A one-dimensional atom ABCD with contact forces

The real line holds one particle A of mass 4 and charge −1, one particle B of mass 9 and charge 1, one particle C of mass 4 and charge 1 and a fixed centre D of charge 4. H = Σpᵢ²/2mᵢ + Σgᵢⱼδ(xᵢ − xⱼ) over six pairs (ħ = 1), with the charges' products g(AB) = −1, g(AC) = −1, g(AD) = −4, g(BC) = 1, g(BD) = 4 and g(CD) = 4. Is ABCD stable, and where is the bottom E of its spectrum?

Decimal bounds are rounded outwards (lower ones down, upper ones up). Percentages come from the printed bounds.

A pair of reduced mass μ has the cusp exp(−κ|x|), with κ = −μg: κ(AB) = 1 × 36/13 = 36/13, κ(AC) = 1 × 2 = 2, κ(AD) = 4 × 4 = 16, κ(BC) = −1 × 36/13 = −36/13, κ(BD) = −4 × 9 = −36 and κ(CD) = −4 × 4 = −16. So AB is bound at −½ × 36/13 × 1 = −18/13, AC is bound at −½ × 2 × 1 = −1 and AD is bound at −½ × 16 × 4 = −32.

Share each particle's kinetic energy equally among its attractive pairs (three for A, one for B, one for C), which then have reduced masses μ(AB) = 36/7, μ(AC) = 3 and μ(AD) = 12. Dropping the BC, BD and CD repulsion leaves E ≥ −Σμg²/2 = −1401/14 ≥ −100.0715.

Barta: E is at least the least Hψ/ψ of any positive ψ. The product ψ of the six cusps cancels every δ, and decays in each gap at the rate a = Σκ of the pairs spanning it. With vᵢ = −∂ᵢ ln ψ/mᵢ, the twelve orderings up to reflection have
ordering | a | v | Hψ/ψ = −Σ½mv²
ABCD | 270/13, −270/13, −36 | −135/26, 60/13, 99/26, 0 | −30213/169
ABDC | 270/13, −270/13, −218/13 | −135/26, 60/13, 0, −109/26 | −31253/169
ACBD | 270/13, 0, −36 | −135/26, 135/26, 4, 0 | −30393/169
ACDB | 270/13, 0, −36 | −135/26, 135/26, 0, −4 | −30393/169
ADBC | 270/13, −614/13, −218/13 | −135/26, 0, −44/13, −109/26 | −23765/169
ADCB | 270/13, −614/13, −36 | −135/26, 0, −73/26, −4 | −23945/169
BACD | −36, −270/13, −36 | 4, −99/26, 99/26, 0 | −21969/169
BADC | −36, −270/13, −218/13 | 4, −99/26, 0, −109/26 | −23009/169
BCAD | −36, −614/13, −36 | 4, 73/26, −73/26, 0 | −17497/169
BDAC | −36, 0, −218/13 | 4, 0, 109/26, −109/26 | −24049/169
CABD | −218/13, 0, −36 | 109/26, −109/26, 4, 0 | −24049/169
CBAD | −218/13, −614/13, −36 | 109/26, 44/13, −73/26, 0 | −17317/169
The least value, in ABDC, proves E ≥ −31253/169 ≥ −184.9290. The rate between AD and BC is −614/13, so ψ is not normalizable and is no trial state.

The v need not be a gradient. Squaring ∂ᵢ + mᵢvᵢ proves E ≥ −max Σ½mv² whenever the separation speeds of two neighbours, before and after their exchange, add up to at least −2g: 2 for AB, 2 for AC, 8 for AD, −2 for BC, −8 for BD and −8 for CD. The centre D keeps v = 0. The optimum rounds to this, with v reversed and negated in mirror images.
ordering | v | Σ½mv²
ABCD | −3.16, 0.68, 1.53, 0 | 26.7338
ABDC | −3.43, 1.53, 0, 0 | 34.06385
ACBD | −3.07, 2.42, 0.3, 0 | 30.9676
ACDB | −2.91, 2.92, 0, 0 | 33.989
ADBC | −4.12, 0, 0, 0 | 33.9488
ADCB | −4.07, 0, −0.06, 0.01 | 33.13745
BACD | −0.57, −2.03, 3.26, 0 | 30.95905
BADC | −0.92, −3.88, 0, 0 | 33.9176
BCAD | −0.17, −0.83, −3.97, 0 | 33.02965
BDAC | 0, 0, 4.12, 0.29 | 34.117
CABD | −0.07, −3.4, 1.55, 0 | 33.94105
CBAD | −0.04, −0.93, −3.88, 0 | 34.00405
In BDAC, for instance, BD has 0 − 1.55 = −1.55 with DBAC, DA has 4.12 + 3.88 = 8 with BADC and AC has −3.83 + 5.83 = 2 with BDCA. Hence E ≥ −34.117.

For an upper bound, let the rate in a gap depend freely on the two groups that it separates: a = 16 for A–BCD, 0.01 for B–ACD, 0.01 for C–ABD, 16 for D–ABC, 16 for AB–CD, 16 for AC–BD and 0.01 for AD–BC.
ordering | probability | v | Σ½mv² | contacts Σga
ABCD | under 0.0001 | −4, 0, 0, 0 | 32.00 | −16 + 16 + 64 = 64
ABDC | 0.0001 | −4, 0, 0, 0.0025 | 32.00 | −16 + 64 + 0.04 = 48.04
ACBD | under 0.0001 | −4, 0, 0, 0 | 32.00 | −16 + 16 + 64 = 64
ACDB | 0.0001 | −4, 0, 0, 1/900 | 32.00 | −16 + 64 + 0.04 = 48.04
ADBC | 0.1666 | −4, 0, 0, 0.0025 | 32.00 | −64 + 0.04 + 0.01 = −63.95
ADCB | 0.1666 | −4, 0, 0, 1/900 | 32.00 | −64 + 0.04 + 0.01 = −63.95
BACD | 0.0001 | −1/900, −3.9975, 0, 0 | 31.96 | −0.01 − 16 + 64 = 47.99
BADC | 0.1666 | −1/900, −3.9975, 0, 0.0025 | 31.96 | −0.01 − 64 + 0.04 = −63.97
BCAD | 0.1666 | −1/900, 0, −3.9975, 0 | 31.96 | 0.01 − 0.01 − 64 = −64
BDAC | 0.1666 | −1/900, 0, 3.9975, 0.0025 | 31.96 | 0.04 − 64 − 0.01 = −63.97
CABD | 0.0001 | −0.0025, −3.9975, 0, 0 | 31.96 | −0.01 − 16 + 64 = 47.99
CBAD | 0.1666 | −0.0025, 0, −3.9975, 0 | 31.96 | 0.01 − 0.01 − 64 = −64
The unrounded entries give E ≤ −31.9533, and sums of 3, 8 and 24 such functions give −31.9839, −31.9874 and −31.9918 (0.82 s).

Against E ≤ −32, the energy of separated fragments, relative gaps are 213% for shared kinetic energy, 478% for Barta and 6.4% for the unrounded v, whose bound is −34.0366 (20 ms). Dropping the BC repulsion costs less than 0.002. Dropping the BD repulsion lowers that to −35.759. Dropping the CD repulsion lowers that to −35.098.

The same bound on the fragments gives thresholds of at least −33.9614 for C + ABD, at least −32.1071 for B + ACD, −32 for AD + BC, at least −2.2545 for D + ABC, −18/13 for AB + CD, −1 for AC + BD and 0 for A + BCD. The upper bound is not below the value for C + ABD, so stability is left open.